9 repelling beads joined by 11 springs

Classical beads a to i move in three dimensions. Each of the springs ab, af, bc, bg, bi, cd, cg, de, dg, dh, ef has the energy r²/2, and each of the 36 pairs of beads adds 1/r, r being their distance. Springs can cross. Enclose the lowest energy E₀.

Bounds are rounded outwards (lower ones down, upper ones up), the best c down, and energies in other dimensions up. Gaps come from the printed bounds.

For any w > 0, 1/r ≥ m(w) − wr²/2 with m = (3/2)w^(1/3), and equality at w = 1/r³. Giving each pair a weight w leaves Σ m(w) plus a quadratic form in the positions, with the matrix Ω = L − L(w), where L is the springs' graph Laplacian and L(w) that of the weights. So Ω ⪰ 0 proves E₀ ≥ Σ m(w).

Equal weights. The degrees are 2, 4, 3, 4, 2, 2, 3, 1, 1, and det(λ − L) = λ(λ − 4)(λ³ − 7λ² + 12λ − 5)(λ⁴ − 11λ³ + 38λ² − 47λ + 18). Its lowest nonzero root, 0.622797, must cover the eigenvalue 9w of L(w), so w = 0.06919 (rounded down) and E₀ ≥ 22.16.

Paths. There are 11, 14, 8, 3 pairs at graph distances D = 1, 2, 3, 4. Try w = c/D³. By Cauchy–Schwarz a pair's r² is at most D times the sum of r² along a shortest path, so it loads each spring there by c/D², shared equally among such paths. The loads, divided by c, are
ab de: 1 + 4/4 + 3/9 + 1/16 = 2.3958
bi dh: 1 + 3/4 + 2/9 + 2/16 = 2.0972
bc bg cd dg: 1 + (5/2)/4 + (13/6)/9 + (7/6)/16 = 1.9387
af ef: 1 + 2/4 + (8/3)/9 + (2/3)/16 = 1.838
cg: 1
Loads up to 1 keep Ω ⪰ 0, so c ≈ 0.4174. The unrounded c gives m ≈ 1.1210, 0.5605, 0.3737, 0.2803 and E₀ ≥ 24.00. Testing Ω directly allows c = 0.549, for 26.30.

Free weights. E is convex in the Gram matrix of the beads, so its minimum in 8 dimensions is easy to find, and its unrounded distances give the best w, here rounded down.
pairs | D | r | w | m
ab de | 1 | 1.448 | 0.329 | 1.03552
af ef | 1 | 1.262 | 0.497 | 1.18816
bc bg cd dg | 1 | 1.279 | 0.478 | 1.17283
bi dh | 1 | 1.317 | 0.437 | 1.13829
cg | 1 | 0.909 | 1.33 | 1.64959
ac ag ce eg | 2 | 2.229 | 0.0903 | 0.67296
ae | 2 | 2.098 | 0.108 | 0.71433
ai eh | 2 | 2.303 | 0.0818 | 0.65114
bd | 2 | 2.202 | 0.0937 | 0.68130
bf df | 2 | 2.415 | 0.0709 | 0.62083
ch ci gh gi | 2 | 2.377 | 0.0744 | 0.63088
ad be | 3 | 2.592 | 0.0574 | 0.57862
bh di | 3 | 3.465 | 0.024 | 0.43267
cf fg | 3 | 2.654 | 0.0534 | 0.56486
fh fi | 3 | 3.504 | 0.0232 | 0.42781
ah ei | 4 | 3.885 | 0.017 | 0.38569
hi | 4 | 4.667 | 0.00983 | 0.32132
Ω has the diagonal 0.729, 2.032, 0.331, 2.032, 0.729, 0.711, 0.331, 0.258, 0.258, and exact elimination finds only the positive pivots 0.729, 1.41, 0.184, 0.740, 0.430, 0.0008, 0.002, 0.0005. So E₀ ≥ 27.3204. Weights of 14 digits (<0.01 s) give 27.328352, and with the best of 150 descents in 3D,
27.328352 ≤ E₀ ≤ 27.328353.

Relative to the upper bound, the gap is 19% with equal weights, 12% with paths, 3.8% with the best c and under 0.0001% with free weights. The relaxed optimum spans 3 dimensions (numerically), with Σx² = 15.5, 8.55, 0.413 along its principal axes. The best energies found in 1D (34.2578) and in 2D (27.5086) obey the same bound.